The Neumann gap of a polyomino of 17 squares

· A · · · ·
· B C D · ·
· · E · · ·
· F G H I J
K L M N O ·
P · · Q · ·

With ∂ψ/∂n = 0 on the boundary of these 17 unit squares, the continuum −∇² has λ₁ = 0. Bound λ₂. Does the Payne–Weinberger bound for convex regions survive?

Bounds are rounded outwards (lower ones down, upper ones up). Widths and ratios come from the printed bounds.

Let m be the mean of ψ on a square. Over adjacent pairs, Σ(m − m′)² ≤ ∫|∇ψ|², and the variance within the squares is at most ∫|∇ψ|²/π². Adding the variances between and within them gives 1/λ₂ ≤ 1/a + 1/π², where a is the gap of the squares' graph Laplacian.

Dropping LM, MN and NO leaves a tree. Join every pair of squares by its path. By Cauchy–Schwarz, 17/a is at most the largest total length of the paths through one link.

link | smaller side | sizes | each side's summed distances to it | total length
GH | HIJNOQ | 6, 11 | 8, 24 | 6×11 + 11×8 + 6×24 = 298
EG | ABCDE | 5, 12 | 8, 25 | 5×12 + 12×8 + 5×25 = 281
CE | ABCD | 4, 13 | 4, 37 | 4×13 + 13×4 + 4×37 = 252
FG | FKLP | 4, 13 | 6, 28 | 4×13 + 13×6 + 4×28 = 242
FL | KLP | 3, 14 | 3, 41 | 3×14 + 14×3 + 3×41 = 207
HI | IJO | 3, 14 | 2, 38 | 3×14 + 14×2 + 3×38 = 184
KL | KP | 2, 15 | 1, 55 | 2×15 + 15×1 + 2×55 = 155
BC | AB | 2, 15 | 1, 51 | 2×15 + 15×1 + 2×51 = 147
HN | NQ | 2, 15 | 1, 40 | 2×15 + 15×1 + 2×40 = 125
KP | P | 1, 16 | 0, 70 | 16 + 70 = 86
AB | A | 1, 16 | 0, 66 | 16 + 66 = 82
NQ | Q | 1, 16 | 0, 55 | 16 + 55 = 71
CD | D | 1, 16 | 0, 53 | 16 + 53 = 69
IJ | J | 1, 16 | 0, 53 | 16 + 53 = 69
IO | O | 1, 16 | 0, 53 | 16 + 53 = 69
GM | M | 1, 16 | 0, 37 | 16 + 37 = 53

So a ≥ 17/298 and λ₂ ≥ 0.0567. The full Laplacian has the diagonal (1, 2, 3, 1, 2, 2, 4, 3, 3, 1, 2, 3, 3, 4, 2, 1, 1). With 0.112 taken off it, the pivots are 0.888, 0.762, 1.58, 0.253, −0.338, 1.89, 6.32, 2.73, 2.52, 0.491, 1.89, 1.78, 2.05, 2.84, 0.581, 0.121, 0.0092. Only E's is negative, so a > 0.112 and λ₂ ≥ 0.110. From above, try a bilinear ψ with these corner values:

  ·  21  21   ·   ·   ·   ·
  ·  20  19  16  16   ·   ·
  ·  19  14  13  16   ·   ·
  ·  −3   1   0  −7  −9 −10
 −7  −5  −4  −5  −7  −9 −10
 −7  −7  −6  −7  −8  −8   ·
 −7  −7   ·  −8  −8   ·   ·

Summed from A to Q, ∫|∇ψ|² = (16 + 124 + 124 + 36 + 1020 + 120 + 156 + 184 + 24 + 6 + 16 + 30 + 30 + 28 + 10 + 0 + 4)/6 = 964/3, ∫ψ² = (14770 + 11722 + 8710 + 8388 + 2274 + 330 + 222 + 898 + 2316 + 3252 + 1528 + 1104 + 1104 + 1654 + 2308 + 1764 + 2164)/36 = 16127/9 and ∫ψ = 2. Without its mean, ψ gives λ₂ ≤ 0.180. On triangles of diameter h, Crouzeix–Raviart elements with Liu's correction, and conforming linear ones, give these lower and upper bounds:

h | edges | lower | upper | width/upper | time
1 | 117 | 0.130 | 0.181 | 28% | 10 ms
1/2 | 438 | 0.142 | 0.163 | 13% | 20 ms
1/4 | 1692 | 0.1474 | 0.1554 | 5.1% | 40 ms
1/8 | 6648 | 0.1496 | 0.1529 | 2.2% | 0.3 s (also bounding λ₃ to λ₆)

The farthest corners are 3 apart across and 6 in height. For a convex region, Payne and Weinberger would give λ₂ ≥ π²/45 = 0.219. Here that is false: it is 1.43 times the upper bound 0.1529, and the bilinear trial state already refutes it.